Choosing N-representability conditions beyond P, Q and G: 8 electrons in 6 orbitals of the cation S=C=[SH+] with its S1–C–S3 angle at 125°

The cation CHS₂⁺ (SMILES S=C=[SH+], with its heavy atoms numbered from the left), with its S1–C–S3 angle set to 125°. It lies in the xy plane. Bond lengths in Å: S1–C 1.52; C–S3 1.63. We keep 8 electrons in 6 localized RHF/cc-pVDZ orbitals, and freeze the other 30. Filled in the mean field: 1 = s(S1), 2 = π(S1–C), 3 = πz(S1–C), 4 = πz(C–S3). Empty: 5 = π*(S1–C), 6 = πz*(S1–C–S3).

H = Σ h_pq E_pq + ½ Σ (pq|rs)(E_pq E_rs − δ_qr E_ps), where E_pq = a_p†a_q + b_p†b_q, and a and b annihilate up and down electrons. Our bounds are for this finite model, defined by these rounded integrals, with h_pq = h_qp, (pq|rs) = (qp|rs) = (rs|pq) and all others zero. Repulsion integrals under 3 were replaced by their mean field. All energies are in millihartree.
h11 = −3391, h22 = −3112, h33 = −3132, h44 = −2437, h55 = −2842, h66 = −2692, h12 = 44, h25 = −86, h34 = −101, h36 = −47, h46 = 249
(11|11) = 584, (11|22) = 354, (11|33) = 419, (11|44) = 179, (11|55) = 372, (11|66) = 301, (22|22) = 434, (22|33) = 384, (22|44) = 256, (22|55) = 423, (22|66) = 386, (33|33) = 443, (33|44) = 231, (33|55) = 375, (33|66) = 370, (44|44) = 442, (44|55) = 254, (44|66) = 319, (55|55) = 438, (55|66) = 394, (66|66) = 453
(12|12) = 35, (13|13) = 61, (15|15) = 54, (16|16) = 29, (23|23) = 18, (24|24) = 3, (25|25) = 129, (26|26) = 17, (34|34) = 12, (35|35) = 13, (36|36) = 86, (45|45) = 3, (46|46) = 59, (56|56) = 18
(11|12) = 3, (11|15) = 3, (11|25) = 107, (11|34) = −19, (11|36) = 97, (11|46) = −47, (22|12) = −7, (22|25) = −32, (22|34) = 20, (22|36) = −22, (22|46) = −61, (33|12) = −4, (33|15) = 3, (33|25) = 26, (33|34) = 6, (33|36) = 31, (33|46) = −61, (44|12) = −5, (44|15) = −7, (44|25) = −49, (44|34) = 8, (44|36) = −56, (44|46) = 50, (55|15) = 4, (55|25) = −41, (55|34) = 19, (55|36) = −23, (55|46) = −65, (66|25) = −77, (66|34) = 33, (66|36) = −72, (66|46) = −66
(12|15) = 42, (12|25) = −5, (13|14) = −11, (13|16) = 40, (13|23) = −4, (13|26) = −4, (14|16) = −8, (15|25) = −6, (15|46) = −3, (16|26) = −4, (23|35) = 6, (23|45) = −4, (23|56) = 14, (24|26) = −5, (24|35) = −3, (24|56) = 4, (25|34) = −26, (25|36) = 81, (25|46) = 19, (26|35) = 11, (26|45) = 3, (26|56) = −10, (34|36) = −27, (34|46) = −17, (36|46) = 14, (45|56) = −6

How cheaply can we bound the energy E of the lowest singlet to within 0.15? The variational 2-RDM (two-electron reduced density matrix) lower bound, or bootstrap, is a semidefinite program. Its unknowns are the one- and two-body moments (expectation values), and it minimizes ⟨H⟩ under conditions that the true state meets. The moments that it finds, the minimizer, need not be those of any state. They can be taken real, and averaged over spin rotations and the changes of orbitals' signs that leave H unchanged. We start with the sum rules ⟨N⟩ = 8, ⟨E_pq N⟩ = 8⟨E_pq⟩ and ⟨S²⟩ = 0, and with ⟨O†O⟩ ≥ 0 for every O that removes two electrons (the P condition), adds two (Q) or moves one (G). At each step we try further conditions, going on to larger ones, up to a limit, if none gains much. We shortlist them by their results, and from that list keep the cheapest that meets the target, or else the cheapest that gains at least half as much as the best.

For orbital 1, say, α1 = a1†a1, β1 = b1†b1, α1′ = 1 − α1, n1 = E11, m1 = 2 − n1, S1 is its spin, and z1, s1 and d1 project on zero, single and double occupation. A configuration lists the number of electrons in each orbital. The upper bound comes from a trial state, here the lowest singlet eigenvector, at −15270.452. Its main configurations, with their weights rounded down, are 222200 92.3%, 202220 2.9%, 211211 2.3%, 220202 0.96%, 221201 0.43%, 222002 0.38%. Numbers are computed in floating point unless they are called proved. Proved bounds are rounded outwards. Unproved energies and gains can be off by 1 in their last digit, as we round them so that they add up. Working uses the printed numbers, an expectation value given without working uses the unrounded moments, and a 0 may be a small number rounded.

Step 1. P, Q and G give −15273.786, which leaves a gap of 3.334. We show a few of the moments, rounded, in units of 10⁻⁴. We mostly pick ones that differ a lot from the trial state's, or that a test below depends on.
moment | meaning | trial state | minimizer
d6 | πz*(S1–C–S3) doubly occupied | 161 | 194
n5 | electrons in π*(S1–C) | 906 | 1035
z4 | πz(C–S3) empty | 40 | 54
m2n5 | holes in π(S1–C) times electrons in π*(S1–C) | 1493 | 1687
S2·S3 | spin correlation of π(S1–C) and πz(S1–C) | −81 | −130
S4·S5 | spin correlation of πz(C–S3) and π*(S1–C) | 1 | −14
E52E63 | electrons from π(S1–C) to π*(S1–C) and from πz(S1–C) to πz*(S1–C–S3) | −2854 | −3124
Against the trial state, the minimizer changes the terms of H that move no electrons by +6.93. Among the others, it saves most on moving two electrons from π(S1–C) and πz(S1–C) to π*(S1–C) and πz*(S1–C–S3) (−4.63), then a pair from π(S1–C) to π*(S1–C) (−2.14).
With K = n5 + n6 electrons excited, ⟨K(K − 1)⟩/⟨K⟩ would be 1 for double excitations alone. It is 1.05 in the trial state and 1.22 in the minimizer, whose excitations come in larger bunches.

Erdahl's T2 condition is ⟨O†O + OO†⟩ ≥ 0 for any sum O of products of a creator followed by two annihilators. The three-body terms cancel. The negative eigenvalues of the whole T2 matrix, over spin orbitals, add up to −3359 in those units, with most weight on products of the orbitals 6†26 (4%), 6†56 (4%), 5†26 (4%) and 3†25 (4%).

To find the numbered tests, we scan thousands of simple inequalities at the minimizer, and pick a few that it breaks, favouring short ones with a large estimated gain.

(1) The spin of π*(S1–C) can couple to πz(C–S3) only while that holds one electron, and S4·S5 is −¾ in a singlet and ¼ in a triplet. So S4·S5 ≥ −¾ s4.
⟨¾ s4 + S4·S5⟩ = ¾(6) + (−14) = −9.5, which is impossible. The trial state gives 5.9.

(2) X = β3′ + α5 − α2′ takes integer values, so X(X − 1) ≥ 0.
⟨½X(X − 1)⟩ = ⟨α2′ − α2′β3′ − α2′α5 + β3′α5⟩ = 483 − 131 − 477 + 116 = −9, which is impossible. The trial state gives 8.6.

(3) W = 3 S3·S6 − 5 S2·S6 vanishes unless πz*(S1–C–S3) has an unpaired electron. If only orbital 3 has one too, W ≥ −9/4, and if only 2 has, W ≥ −5/4. If both have, W is −½ in the quartet and −3 or 4 in the doublets. So W ≥ −3 s6.
⟨3 s6 + 3 S3·S6 − 5 S2·S6⟩ = 3(294) + 3(−197) − 5(81) = −114, which is impossible. The trial state gives 42. Mixing in 114/156 ≈ 73% of the trial state would repair it, so alone it can close at most that much of the gap.

Braces limit O to some orbitals. Three sets in braces give the orbitals for each of O's three factors. Doublet or quartet limits O to that spin. We can ask that a few orbitals have a positive reduced density matrix, with only the electron numbers and spins that the other orbitals can complete. Its higher moments are new unknowns, shared with any other condition on those orbitals.
A condition's cost is its number of Lagrange multipliers: one for an equation or inequality, and r(r + 1)/2 for each spin block with r rows, which makes 2034 for P, Q and G. Its least eigenvalue is that of its matrix at the current minimizer, in the moments' units, with a row for each distinct product of operators. Its gain is the rise in the bound when we add it and solve again. A density matrix has a row for each allowed state. Higher moments are chosen to make the least eigenvalue as large as possible, even where kept conditions share them.
To search for good orbitals for a type of condition, we estimate the gains of many choices, solve with up to three of the most promising, and list the best. Other candidates may just take the orbitals of a numbered test. In all we solve with 18 conditions, and list 10.
condition | cost | least eigenvalue | gain
(3) alone | 1 | – | 0.068
density matrix of {4,5} | 15 | −1.6 | 0.024
(1) for every choice of orbitals | 30 | – | 0.030
T2 on {4,5} | 39 | −6.5 | 0.024
quartet T2 on {2,3,6}†{2,6}{5,6} | 45 | −19 | 0.215
(2) for every choice of orbitals | 60 | – | 0.031
density matrix of {2,3,5} | 91 | −2.2 | 0.293
T2 on {3,6}†{2,5}{3,6} | 172 | −36 | 0.444
density matrices of {2,3,6} and {3,4,6} | 182 | −3.0 | 0.323
density matrices of all pairs | 225 | −5.8 | 0.131
We keep the density matrix of {2,3,5}, and the gap falls to 3.041.

Step 2.
moment | meaning | trial state | minimizer
n5 | electrons in π*(S1–C) | 906 | 1020
z4 | πz(C–S3) empty | 40 | 52
m4n5 | holes in πz(C–S3) times electrons in π*(S1–C) | 13 | 113
S3·S4 | spin correlation of πz(S1–C) and πz(C–S3) | −2 | 12
E52E63 | electrons from π(S1–C) to π*(S1–C) and from πz(S1–C) to πz*(S1–C–S3) | −2854 | −3107

T1 is like T2, but for products of three annihilators. The negative eigenvalues of T1 add up to −314, led by 366 (16%), 356 (11%), 456 (10%) and 256 (7%). Those of T2 add up to −3091, led by 4†36 (4%), 2†36 (4%), 3†45 (3%) and 2†35 (3%).

(4) The spin of πz(C–S3) can't pair fully with π(S1–C) and π*(S1–C) at once. They have spin j ≤ 1, and its product with a spin ½ is at least −(j + 1)/2. So S4·(S2 + S5) ≥ −s4.
⟨s4 + S2·S4 + S4·S5⟩ = 8 + (−7) + (−10) = −9, which is impossible. The trial state gives 5.5.

(5) The spin of πz(S1–C) can couple to πz(C–S3) only while that holds one electron. So S3·S4 ≤ ¼ s4.
⟨¼ s4 − S3·S4⟩ = ¼(8) − 12 = −10, which is impossible. The trial state gives 3.5. So alone it can close at most 10/13.5 ≈ 74% of the gap.

T2′ extends T2 by letting each of its two squares add its own single annihilators, on any of the same orbitals, to O.
We solve with 29 conditions, and list 12. From a long list like this one we also drop some at random, but never the best of all.
condition | cost | least eigenvalue | gain
(5) alone | 1 | – | 0.086
density matrix of {3,4} | 15 | −7.4 | 0.226
(5) for every choice of orbitals | 30 | – | 0.098
quartet T2 on {4}†{1,2,5}{3,4,6} | 45 | −9.9 | 0.143
(4) for every choice of orbitals | 60 | – | 0.069
density matrices of {2,3,4} and {3,4,6} | 182 | −3.2 | 0.345
T1 on {3,4,5,6} | 220 | −19 | 0.086
T2′ on {4,6}†{3,4}{3,6} | 231 | −18 | 0.162
density matrix of {2,3,5,6} | 507 | −3.0 | 1.744
T2′ on {2,3,6}†{2,3}{5,6} | 606 | −20 | 0.284
quartet T2 on {2,3,4,6}†{2,4,5,6}{3,4,5,6} | 820 | −35 | 0.923
T1 on {2,3,4,5,6} | 875 | −34 | 0.483
We keep the density matrix of {2,3,5,6}, and the gap falls to 1.297.

Step 3.
moment | meaning | trial state | minimizer
m4 | holes in πz(C–S3) | 86 | 109
z1 | s(S1) empty | 16 | 19
m4n5 | holes in πz(C–S3) times electrons in π*(S1–C) | 13 | 49
S1·S4 | spin correlation of s(S1) and πz(C–S3) | 0 | 2
E52E64 | electrons from π(S1–C) to π*(S1–C) and from πz(C–S3) to πz*(S1–C–S3) | −341 | −571

The negative eigenvalues of T1 add up to −78, led by 466 (17%), 366 (15%), 255 (13%) and 256 (12%). Those of T2 add up to −944, led by 4†45 (4%), 4†36 (3%), 4†15 (3%) and 2†25 (3%).

(6) W = S1·S5 − 2 S1·S4 vanishes unless s(S1) has an unpaired electron. If only orbital 5 has one too, W ≥ −¾, and if only 4 has, W ≥ −½. If both have, W is −¼ in the quartet and ¼ ± ½√7 in the doublets. So, rounding down, W ≥ −(9/8) s1.
⟨(9/8) s1 + S1·S5 − 2 S1·S4⟩ = (9/8)(2) + (−3) − 2(2) = −4.75, which is impossible. The trial state gives 0.7.

We solve with 24 conditions, and list 12.
condition | cost | least eigenvalue | gain
(6) alone | 1 | – | 0.017
density matrix of {1,4,5} | 91 | −0.32 | 0.046
T2 on {1,2,4} | 423 | −2.5 | 0.019
T1 on {4,6}{2,3,4}{2,3,5,6} | 480 | −9.5 | 0.057
density matrix of {3,4,5,6} | 507 | −0.71 | 0.243
quartet T2 on {2,3,4,6}†{2,4,5,6}{3,4,5,6} | 820 | −9.3 | 0.170
T2 on {3,4,6}†{2,5}{3,4,6} | 837 | −12 | 0.097
T2′ on {2,3,4,6}†{3,5,6}{3,5,6} | 1159 | −7.7 | 0.216
quartet T2 on {1,2,3,4,5}†{2,4,5,6}{3,4,5,6} | 1275 | −10 | 0.191
all of T1 | 2695 | −15 | 0.182
quartet T2 on {1,2,3,4,5}†{1,3,4,5,6}{2,3,4,5,6} | 2850 | −11 | 0.278
quartet T2 | 4095 | −13 | 0.329
We keep the density matrix of {3,4,5,6}, and the gap falls to 1.054.

Step 4. The unit is now 10⁻⁵.
moment | meaning | trial state | minimizer
m4 | holes in πz(C–S3) | 864 | 1040
n6 | electrons in πz*(S1–C–S3) | 6112 | 6445
z1 | s(S1) empty | 157 | 190
S1·S5 | spin correlation of s(S1) and π*(S1–C) | −7 | −29
E52E64 | electrons from π(S1–C) to π*(S1–C) and from πz(C–S3) to πz*(S1–C–S3) | −3411 | −4903
Against the trial state, the minimizer changes the terms of H that move no electrons by +2.24. Among the others, it saves most on moving two electrons from π(S1–C) and πz(C–S3) to π*(S1–C) and πz*(S1–C–S3) (−0.52), then a pair from πz(C–S3) to πz*(S1–C–S3) (−0.44), then a pair from π(S1–C) to π*(S1–C) (−0.35).

The negative eigenvalues of T1 add up to −324, led by 366 (15%), 255 (13%), 466 (12%) and 256 (12%). Those of T2 add up to −6422, led by 4†15 (3%), 2†25 (3%), 4†45 (3%) and 5†25 (3%).

(7) X = β1′ + α5 − α1′ takes integer values, so X(X − 1) ≥ 0.
⟨½X(X − 1)⟩ = ⟨α1′ − α1′β1′ − α1′α5 + β1′α5⟩ = 201 − 190 − 184 + 165 = −8, which is impossible. The trial state gives 1.7. So alone it can close at most 8/9.7 ≈ 82% of the gap.

We solve with 10 conditions, and list 7.
condition | cost | least eigenvalue | gain
(7) alone | 1 | – | 0.009
(7) for every choice of orbitals | 30 | – | 0.009
density matrices of all pairs | 225 | −4.2 | 0.012
density matrix of {1,2,4,5} | 507 | −2.2 | 0.158
T2 on {1,2,4,5} | 2380 | −23 | 0.028
all of T1 | 2695 | −87 | 0.083
T2 on {1,2,3,4,5,6}†{2,5,6}{1,2,3,4,5,6} | 15831 | −127 | 0.521
We keep T2 on {1,2,3,4,5,6}†{2,5,6}{1,2,3,4,5,6}, and the gap falls to 0.533.

We stop here, as the conditions have grown too costly.

These four additions cost 16936, and fall short of the target. Leaving out each addition in turn would lose 0.000, 0.729, 0.112 and 0.521. For comparison, P, Q and G would leave 2.375 with all of T1 at a cost of 2695, or 0.402 with all of T2′ at a cost of 30201.

For the conditions that we kept, the Lagrange multipliers write H as a constant plus terms with nonnegative expectation values (a sum-of-squares certificate, too long to print). Rounding them and the trial state, checking in exact arithmetic and rounding the result outwards proves −15270.985 ≤ E ≤ −15270.451.
Evaluating the certificate in the trial state shows where the remaining gap is, rounded so as to add up: 0.019 in P, 0.102 in Q, 0.101 in G, 0.001 in the density matrix of {2,3,5}, 0.132 in the density matrix of {2,3,5,6}, 0.024 in the density matrix of {3,4,5,6} and 0.154 in T2 on {1,2,3,4,5,6}†{2,5,6}{1,2,3,4,5,6}.